Three strictly correlated electrons in a dot of 13 squares

In the continuous plane, the density ρ is constant on unit squares, listed with their lowest corners: A (1,0) 0.1, B (1,1) 0.25, C (2,1) 0.35, D (1,2) 0.15, E (2,2) 0.15, F (0,3) 0.2, G (1,3) 0.2, H (2,3) 0.35, J (1,4) 0.3, K (2,4) 0.3, L (3,4) 0.3, M (4,4) 0.2, P (3,5) 0.15. Pairs at distance d repel with w = 1/d. V is the least mean repulsion of any plan, a joint distribution of the 3 positions with density ρ.

Bounds on V are rounded outwards (lower ones down, upper ones up). Gaps come from the printed numbers.

With ∫rρ = (6.95, 10.1) and ∫r²ρ = 58.80, the mean d² of a pair is at most (58.80 − 150.31/3) ≈ 8.70, which would need a fixed centre of mass. As w is falling and convex in d², V ≥ 1.017.

A plan on cell centres becomes a continuous one, with the same distances, when all particles slide together across their cells. This one gives V ≤ 1.225:
probability | cells | d² | repulsion, rounded
0.1 | AHJ | 10, 16, 2 | 0.316 + 0.250 + 0.707 = 1.273
0.05 | BHJ | 5, 9, 2 | 0.447 + 0.333 + 0.707 = 1.487
0.05 | BHM | 5, 18, 5 | 0.447 + 0.236 + 0.447 = 1.130
0.15 | BHP | 5, 20, 5 | 0.447 + 0.224 + 0.447 = 1.118
0.1 | CFK | 8, 9, 5 | 0.354 + 0.333 + 0.447 = 1.134
0.2 | CGL | 5, 10, 5 | 0.447 + 0.316 + 0.447 = 1.210
0.05 | CJL | 10, 10, 4 | 0.316 + 0.316 + 0.500 = 1.132
0.05 | DJL | 4, 8, 4 | 0.500 + 0.354 + 0.500 = 1.354
0.1 | DKM | 5, 13, 4 | 0.447 + 0.277 + 0.500 = 1.224
0.1 | EFK | 5, 4, 5 | 0.447 + 0.500 + 0.447 = 1.394
0.05 | EJM | 5, 8, 9 | 0.447 + 0.354 + 0.333 = 1.134

For a lower bound, take any plan and round each coordinate up or down at random, independently and without bias, to a mesh of spacing h. That adds a variance of h²/6 on average, so if w″ ≤ κ the repulsion rises by at most κh²/6 for each pair and axis, or κh² in all. Lowering 1/d to (3c² − d²)/(2c³) for d < c makes κ = 2/c³. Whatever the plan, each cell's weight goes equally to its corners, giving node occupations m. So for any potential u on the nodes, the rounded plan costs at least the mesh bound, Σmu + min(repulsion − Σu), minimized over all their configurations. For h = 1 and c = 2.6, with an optimal u rounded:
y = 0, x = 1, 2: m = 0.025, 0.025; u = 0, 0.026
y = 1, x = 1, 2, 3: m = 0.0875, 0.175, 0.0875; u = 0.127, 0.183, 0.157
y = 2, x = 1, 2, 3: m = 0.1, 0.225, 0.125; u = 0.285, 0.356, 0.313
y = 3, x = 0, 1, 2, 3: m = 0.05, 0.1375, 0.2125, 0.125; u = 0.184, 0.37, 0.475, 0.46
y = 4, x = 0, 1, 2, 3, 4, 5: m = 0.05, 0.175, 0.2875, 0.2375, 0.125, 0.05; u = 0.184, 0.339, 0.474, 0.438, 0.303, 0.131
y = 5, x = 1, 2, 3, 4, 5: m = 0.075, 0.15, 0.1875, 0.1625, 0.05; u = 0.226, 0.339, 0.328, 0.232, 0.08
y = 6, x = 3, 4: m = 0.0375, 0.0375; u = 0.141, 0.08
Rounded down, Σmu is 0.9563 and the minimum is 0.1009, with particles at (2, 2), (5, 4) and (2, 5).

Finer meshes, with upper bounds from sliding plans across cells of side h (the best of which stands for V in gap/V), give
h | nodes | c | mesh bound | κh², rounded up | V ≥ | V ≤ | gap/V | time
1 | 25 | 2.6 | 1.057 | 0.114 | 0.943 | 1.225 | 24% | 0.02 s
1/2 | 75 | 2.3 | 1.113 | 0.042 | 1.071 | 1.169 | 8.5% | 0.07 s
1/3 | 151 | 2.2 | 1.127 | 0.021 | 1.106 | 1.160 | 4.7% | 0.4 s
1/4 | 253 | 2.1 | 1.137 | 0.014 | 1.123 | 1.157 | 2.9% | 2 s
1/6 | 535 | 2 | 1.1453 | 0.0070 | 1.1383 | 1.1544 | 1.4% | 16 s

Averages over the finest plan (uncertified):
one electron in | the others' centre | nearest neighbour
A, around (1.5, 0.5) | (2.5, 4.0) | 2.8
B, around (1.5, 1.5) | (2.7, 4.3) | 2.4
C, around (2.5, 1.5) | (2.2, 4.0) | 2.5
D, around (1.5, 2.5) | (3.3, 4.3) | 2.0
E, around (2.5, 2.5) | (2.0, 4.1) | 2.2
F, around (0.5, 3.5) | (2.8, 3.3) | 2.3
G, around (1.5, 3.5) | (2.9, 2.9) | 2.2
H, around (2.5, 3.5) | (2.0, 3.2) | 2.1
J, around (1.5, 4.5) | (2.7, 2.9) | 2.1
K, around (2.5, 4.5) | (2.1, 2.6) | 2.1
L, around (3.5, 4.5) | (1.8, 2.7) | 2.3
M, around (4.5, 4.5) | (1.9, 3.3) | 2.6
P, around (3.5, 5.5) | (1.8, 2.7) | 2.4